Barta's bound for the XY model on a polyhedron of 12 triangles and 2 quadrilaterals

For 10 spins 1/2, H = Σ (−SᵢˣSⱼˣ − SᵢʸSⱼʸ) over 22 bonds: the path 1–2–…–10, 1–4, 1–10, 2–5, 2–7, 2–10, 3–5, 4–9, 4–10, 5–7, 5–9, 6–9, 7–10, 8–10. Bound the lowest energy E with total Sᶻ = 0, and the step from E to the lowest energy with Sᶻ = 1.

Bounds are rounded outwards (lower ones down, upper ones up) unless marked “about”, and the stars' minima are rounded down. Errors and the step's range come from the printed bounds.

Every exchange element is −1/2, though the graph has odd loops, so E ≥ min Hψ/ψ for any ψ > 0 on the 252 configurations with 5 spins down. If a counts antiparallel bonds, ψ = 1 has Hψ/ψ = −0.5a. As a is at most 16 and averages 22×2×5×5/(10×9) = 110/9, −8 ≤ E ≤ −6.111.

Take ψ = tᵃ with t = 1.1. Exchanging an antiparallel bond's spins adds −½t^(the change in a) to the diagonal energy. The worst configuration at each a:
a | configurations | down spins of the worst | Hψ/ψ
16 | 4 | {2,4,5,6,8} | −½(6t⁻¹ + 4t⁻² + 6t⁻⁴) ≥ −6.430
15 | 24 | {1,2,4,6,8} | −½(t + 3t⁻¹ + 8t⁻² + 3t⁻³) ≥ −6.347
14 | 28 | {1,4,5,7,8} | −½(6 + 8t⁻¹) ≥ −6.637
13 | 56 | {1,2,3,6,8} | −½(2t² + 4t + 3 + 2t⁻¹ + 2t⁻²) ≥ −6.646
12 | 60 | {1,4,5,6,7} | −½(2t² + 6t + 4) ≥ −6.510
11 | 32 | {1,2,3,6,7} | −½(t⁴ + t³ + 3t² + 3t + 3t⁻¹) ≥ −6.227
10 | 40 | {1,2,5,6,7} | −½(2t⁴ + 4t³ + 2t² + 2t) ≥ −6.437
8 | 8 | {2,3,5,6,7} | −½(4t⁵ + 4t⁴) ≥ −6.150
So E ≥ −6.646. Raising t worsens the row a = 13, and lowering it a = 14. Numerically, those values of a hold 25% and 17% of the true state's weight.

For comparison, a star of d bonds with Sᶻ = m has its lowest level at −Δ/4 − ½√((d+1)²/4 + (Δ² − 1)m²) if |m| ≤ (d − 1)/2, where Δ = 0 is the zz coupling. Its polarized states, at Δd/4, lie higher. H is half the sum of the stars of 3, 5 and 6 bonds around every site, with the minima −4/4, −6/4 and −½√(3.5² − 1×0.5²), so E ≥ ½(−4×1 − 4×1.5 − 2×1.733) = −6.733.

The eigenvector certifies −6.28589 ≤ E ≤ −6.28588. Barta's and Rayleigh's bounds, each optimized, with parameters counted after symmetry and errors relative to that upper end:
  tᵃ (1 parameter): −6.643 (5.7%) and −6.273 (0.20%)
  a factor per bond (4 parameters): −6.494 (3.3%) and −6.2803 (0.089%)
  + pairs at distance 2 (9 parameters): −6.332 (0.73%) and −6.28565 (0.0037%)
  + all pairs (9 parameters): −6.332 (0.73%) and −6.28565 (0.0037%)
Rayleigh's best t is about 1.115, and at its unrounded value Barta's bound is about −6.68.

With 4 spins down, such functions give [−6.106, −6.05149]. So by them alone the step lies between −6.106 + 6.28565 = 0.17965 and −6.05149 + 6.332 = 0.28051. That sector's eigenvector certifies [−6.05196, −6.05195], and the two eigenvectors narrow the difference to [0.23392, 0.23394].